Closed-form bounds for a benzenoid C₃₃H₁₉ radical of eight rings in the Hubbard model

The molecule is C₃₃H₁₉, with the SMILES [CH]1c2ccccc2-c2c3c1cccc3cc1ccc3c4ccccc4c4ccccc4c3c21. Its 33 carbons, numbered in that order, have one π orbital each, and the 40 bonds are 1–2–…–33, 1–10, 2–7, 8–33, 9–14, 16–33, 19–32, 20–25 and 26–31. The Hamiltonian is H = −t Σ hᵢⱼ + U Σ nᵢ↑nᵢ↓, where hᵢⱼ = Σσ (c†ᵢσ cⱼσ + h.c.) hops along a bond. Here t = 1 and U = 2.4, so energies are in units of t.

We bracket E₀, the lowest energy of this finite lattice model with 33 π electrons, from the bond graph and its spectrum. Working figures are rounded, while bounds come from interval arithmetic.

Bounds are rounded outwards (lower ones down, upper ones up), and working figures to the nearest. Gaps and percentages come from the printed bounds.

The graph is bipartite, with the 17 atoms 1, 3, 5, 7, 9, 11, 13, 15, 17, 19, 21, 23, 25, 27, 29, 31 and 33 on one sublattice and 16 on the other, so by Lieb's theorem the ground state has spin 1/2. Its adjacency matrix A has one zero eigenvalue, and the others are ±x, where y = x² solves y¹⁶ − 40y¹⁵ + 719y¹⁴ − … + 7714 = 0. So x = 2.6405, 2.4596, 2.1190, 2.0123, 1.9703, 1.6180, 1.5357, 1.3771, 1.3076, 1.2293, 1.1156, 1, 0.9028, 0.7911, 0.7183 and 0.5114. Dropping the repulsion gives E₀ ≥ −2Σx ≥ −46.618.

At half filling the repulsion equals 1.2Σ(nᵢ − 1)². Give each atom all of its repulsion and half of each hop. Its d neighbours act as one orbital with hopping √d/2, so that star's lowest energy is 0.6 − √(0.36 + d). With 19 of degree 2 and 14 of degree 3, E₀ ≥ −19×0.9363 − 14×1.2331 = −35.0531.

Langer and Mattis's bound splits H − 19.8 by spin, into two copies of Tσ + 0.6Σsᵢ(nᵢσ − ½), where Tσ is one spin's hopping and sᵢ = 2nᵢ,−σ − 1 = ±1 is conserved. With s the diagonal matrix of those signs, each is at least −½tr√(A² + 0.36 − 0.6(As + sA)). Changing sign on one sublattice reverses only the last term, so by concavity it can be dropped:
E₀ ≥ 19.8 − tr√(A² + 0.36) ≈ 19.8 − 2(2.7078 + 2.5317 + 2.2023 + 2.0998 + 2.0596 + 1.7257 + 1.6487 + 1.5021 + 1.4387 + 1.3679 + 1.2667 + 1.1662 + 1.0840 + 0.9929 + 0.9359 + 0.7884) − 0.6 = −31.8368, and the certified bound is E₀ ≥ −31.837.

Counting closed walks avoids the eigenvalues. From tr A² = 80, Jensen's inequality gives E₀ ≥ 19.8 − 33√(80/33 + 0.36) ≥ −35.264. The graph has 40 bonds, 61 two-bond paths, 96 three-bond paths, 14 three-armed stars and eight 6-cycles, so tr A⁴ = 2×40 + 4×61 = 324 and tr A⁶ = 2×40 + 12×61 + 6×96 + 12×14 + 12×8 = 1652. The Gauss rule with these moments of y = x² has nodes at the roots of 1073y² − 7149y + 6796, 1.14865 and 5.51398, with weights 23.35708 and 9.64292. It can only overestimate √(y + 0.36), whose fourth derivative is negative, so E₀ ≥ −32.260, which recovers 88% of the 3.427 that Jensen lost.

For upper bounds, let the two spins fill the negative levels of −A with opposite staggered potentials ±Δ. At Δ = 0.4, with ω = √(x² + Δ²), each eigenvalue ±x contributes −x²/ω to the hopping energy and Δ/ω to the total staggered moment.

x | eigenvalues | ω | x²/ω | Δ/ω
2.6405 | 2 | 2.6706 | 2.6107 | 0.1498
2.4596 | 2 | 2.4919 | 2.4277 | 0.1605
2.1190 | 2 | 2.1564 | 2.0822 | 0.1855
2.0123 | 2 | 2.0517 | 1.9737 | 0.1950
1.9703 | 2 | 2.0105 | 1.9309 | 0.1990
1.6180 | 2 | 1.6667 | 1.5707 | 0.2400
1.5357 | 2 | 1.5869 | 1.4862 | 0.2521
1.3771 | 2 | 1.4340 | 1.3225 | 0.2789
1.3076 | 2 | 1.3674 | 1.2504 | 0.2925
1.2293 | 2 | 1.2927 | 1.1690 | 0.3094
1.1156 | 2 | 1.1851 | 1.0502 | 0.3375
1.0000 | 2 | 1.0770 | 0.9285 | 0.3714
0.9028 | 2 | 0.9874 | 0.8254 | 0.4051
0.7911 | 2 | 0.8865 | 0.7060 | 0.4512
0.7183 | 2 | 0.8222 | 0.6275 | 0.4865
0.5114 | 2 | 0.6493 | 0.4028 | 0.6160
0.0000 | 1 | 0.4000 | 0.0000 | 1.0000

The hopping energy is −44.7288, and the moment per atom is m = 0.32912. Each atom's double occupancy is (1 − mᵢ²)/4, and uneven moments only lower the total, so this spin-density wave's repulsion is at most 19.8(1 − m²) ≈ 17.6553, and E₀ ≤ −27.073. A self-consistent unrestricted determinant reaches −27.134, with |n↑ − n↓| = 0.49 (1), 0.47 (15), 0.44 (11, 13), 0.37 (3, 17), 0.35 (12), 0.34 (6, 18), 0.33 (5), 0.32 (4), 0.29 (8, 21, 30), 0.28 (24, 27), 0.27 (10, 14, 23, 28, 29, 32, 33), 0.26 (7, 19, 22), 0.25 (2, 9, 16), 0.22 (25, 26) and 0.21 (20, 31) on the atoms in brackets.

A product of singlets puts the six-electron ground state on the hexagons {2, 3, 4, 5, 6, 7}, {9, 10, 11, 12, 13, 14}, {16, 17, 18, 19, 32, 33}, {20, 21, 22, 23, 24, 25} and {26, 27, 28, 29, 30, 31} (at most −4.9928 each), and leaves one electron on each of atoms 1, 8 and 15. The other 10 bonds average to zero, so E₀ ≤ −24.963.

With the unrestricted determinant, −31.837 ≤ E₀ ≤ −27.134, a gap of 17% of that state's binding energy from separate atoms. The ground state is also a trial state at any other U′, with energy E₀ + (U′ − 2.4)D, where D = Σ⟨nᵢ↑nᵢ↓⟩. Langer and Mattis's bound is −46.618 at U′ = 0 and −19.335 at U′ = 6.5, so (−19.335 + 27.134)/4.1 ≤ D ≤ (−27.134 + 46.618)/2.4. The mean double occupancy D/33 therefore lies between 0.057 and 0.247.